Error bounds on the dipole moment μ_z of triplet SbH

SbH has a bond of 1.72 Å, with z pointing from Sb to H. Ĥ is the Coulomb Hamiltonian of 6 electrons (18 more are frozen) in 10 orbitals: 4σ² 5σ² 3π² of Hartree–Fock (ROHF) in def2-TZVP (whose core potential replaces a further 28 electrons, not counted in the labels), and the 6 virtual combinations with the largest summed exchange integrals with them. Its rounded integrals define a finite-basis problem, not the continuum one. Energies are in mEh, with totals counted from E(ROHF) = −239.831 Eh. The spin-averaged Fock levels are 4σ −677, 5σ −410, 3π −145, 6σ 572, 2δ 783, 4π 789 and 7σ 1085. Percentages are uncertified weights of vectors in excitations i → a of the ROHF determinant (only the largest are listed).

ψ is the lowest of 1746 ³A₂ states (in C₂v), and A is the dipole moment μ_z, Σqz over all charges q, about the centre of nuclear charge (in D). Operators are projected on these states. Enclose ⟨A⟩ in ψ from the means E, a and standard deviations σ, Δ of Ĥ, A in trial states φ: configuration interaction truncated by excitation rank. A sharp floor under the second level may be used. Bounds are rounded outwards. Widths are taken from the printed bounds; other table entries, intermediate steps and diagnostics use unrounded values.

As an exception, ratios quoted in the text come from the printed numbers. Bounds on sin θ are rounded up, and the worst-case cos θ down.

The one-electron matrix of A has the rounded eigenvalues −8.34, −4.2, −3.95 (×2), −1.28, 0.42 (×2), 1.7 (×2), 3.58, and the frozen electrons add 7.20. Filling the unrounded ones from either end with 4 up spins and 2 down spins gives A₋ = −25.8 ≤ A ≤ A₊ = 19.9. Shell by shell, ROHF gives 7.196 (frozen electrons) − 2×2.088 (4σ) − 2×1.683 (5σ) + 2×0.089 (3π) ≈ −0.17. The determinant's Δ² = 2×3.41² (5σ → 6σ) + 2×2.55² (3π → 4π) + 2×0.941² (5σ → 7σ) + … ≈ 6.20², and its σ² = 292² is 13% 5σ² → 6σ², 12% 4σ → 2δ and 9.0% 5σ 3π → 6σ 4π. The second ³A₂ level (88% 5σ → 6σ), rounded down, is β = 537. A verified Cholesky factorization of Ĥ − β plus a rank-one term proves that only ψ lies below it (this step needs the whole matrix, and is not timed below).

Write ψ = φ cos θ + χ sin θ, with χ ⊥ φ. Any admixture of levels above β adds to the spread of φ's energy, so (Temple, Eckart) tan θ ≤ σ/(β − E), which for CIS is 268.6/(537 + 9.9): at worst, sin θ = 0.441 and cos θ = 0.8975. If B ⪰ 0 has mean b in φ, Cauchy–Schwarz gives ⟨B⟩ ≥ ⟨ψ|B|φ⟩²/b ≥ (b cos θ − Δ sin θ)²/b for a positive bracket (Weinhold). Here a = −0.17 and Δ = 6.194. For B = A + 25.8 the bracket is 25.63×0.8975 − 6.194×0.441 = 20.27, so ⟨A⟩ ≥ −25.8 + 20.27²/25.63 ≈ −9.8. For B = 19.9 − A the bracket is 20.07×0.8975 − 6.194×0.441 = 15.28, so ⟨A⟩ ≤ 19.9 − 15.28²/20.07 ≈ 8.3.

The same steps for each trial state, with the milliseconds taken to find it, give:
φ | dimension | ms | E | σ | a | Δ | sin θ ≤ | lower | upper
ROHF | 1 | <0.1 | 0.0 | 292 | −0.17 | 6.20 | 0.478 | −10.9 | 9.2
CIS | 21 | 0.2 | −9.9 | 269 | −0.17 | 6.19 | 0.441 | −9.8 | 8.3
CISD | 162 | 1 | −50.1 | 57.4 | −0.24 | 5.70 | 0.0973 | −1.6 | 1.1
CISDT | 654 | 27 | −50.9 | 34.2 | −0.24 | 5.68 | 0.0581 | −1.0 | 0.5
CISDTQ | 1350 | 210 | −51.2 | 3.14 | −0.24 | 5.67 | 0.00534 | −0.31 | −0.18
CISDTQ5 | 1698 | 420 | −51.2 | 0.917 | −0.244 | 5.67 | 0.00156 | −0.262 | −0.226

The ROHF value, −0.1676, is first excluded by CISDTQ, and CISDTQ5 proves that correlation in this space lowers ⟨A⟩ by 0.058 to 0.095 D. ⟨A⟩ is negative, as CISDTQ is the first to prove, so that the H end is the negative one. The width at CISDTQ5 is 47% of 0.0764, the distance from ROHF's −0.1676 to the uncertified true −0.2440.

Diagonalization (uncertified) gives E₀ = −51.21 and ⟨A⟩ = −0.2440, and locates the slack. For some of the trial states, the table compares the bound on sin θ that an exact E₀ would allow with the true value, and then shows what the error χ is made of and how much it changes ⟨A⟩:
φ | E − E₀ | Eckart's √((E − E₀)/(β − E₀)) | true sin θ | χ | unsigned cosine of χ and (A − a)φ | linear term, sin 2θ ⟨χ, Aφ⟩ | ⟨A⟩ − a
CIS | 41 | 0.27 | 0.16 | 98% doubles | 0.042 | −0.082 | −0.076
CISD | 1.1 | 0.044 | 0.020 | 69% triples | 0.022 | −0.0050 | −0.0050
CISDT | 0.35 | 0.025 | 0.010 | 97% quadruples | 0.010 | −0.0012 | −0.0011
CISDTQ | 0.0021 | 0.0019 | 0.00068 | 93% 5-fold excitations | 0.0026 | 2.0×10⁻⁵ | 2.0×10⁻⁵
CISDTQ5 | 0.00015 | 0.00051 | 0.00016 | 99% 6-fold excitations | 0.00087 | −1.6×10⁻⁶ | −1.7×10⁻⁶

At CISD, the bound on sin θ is 4.9 times the truth: it allows for an error only 588 above E₀, while the root-mean-square excitation is 2860. For CISD, (A − a)φ is 96% singles and χ mainly triples, and taking the two as parallel overstates the linear term 45-fold.

With CISDTQ5's sin θ ≤ 0.00156, other observables are bounded too:
observable | range | ROHF | a | Δ | lower | upper
occupation of 6σ, the number of electrons in that orbital | [0, 2] | 0 | 0.0202 | 0.183 | 0.0195 | 0.0208
quadrupole moment Θ_zz, ½Σq(3z² − r²) over all charges q, about the centre of nuclear charge (in ea₀²) | [−24.7, 21.5] | −0.304 | −0.271 | 6.32 | −0.291 | −0.251

Varying Sb–H, with new orbitals, CISDTQ5 gives:
Sb–H | β − E | σ | sin θ ≤ | range | a | Δ | lower | upper
1.50 Å | 738 | 0.778 | 0.00106 | [−24.9, 18.1] | 0.258 | 5.24 | 0.246 | 0.269
1.72 Å | 588 | 0.917 | 0.00156 | [−25.8, 19.9] | −0.244 | 5.67 | −0.262 | −0.226
2.00 Å | 432 | 1.11 | 0.00257 | [−26.7, 22.5] | −0.918 | 6.16 | −0.950 | −0.885
2.30 Å | 317 | 1.29 | 0.00408 | [−27.5, 25.2] | −1.64 | 6.63 | −1.70 | −1.58
2.80 Å | 209 | 1.52 | 0.00725 | [−29.4, 29] | −2.69 | 7.36 | −2.80 | −2.58

So ⟨A⟩ falls at each step from 1.50 Å to 2.80 Å, and it has opposite signs at 1.50 Å and 1.72 Å.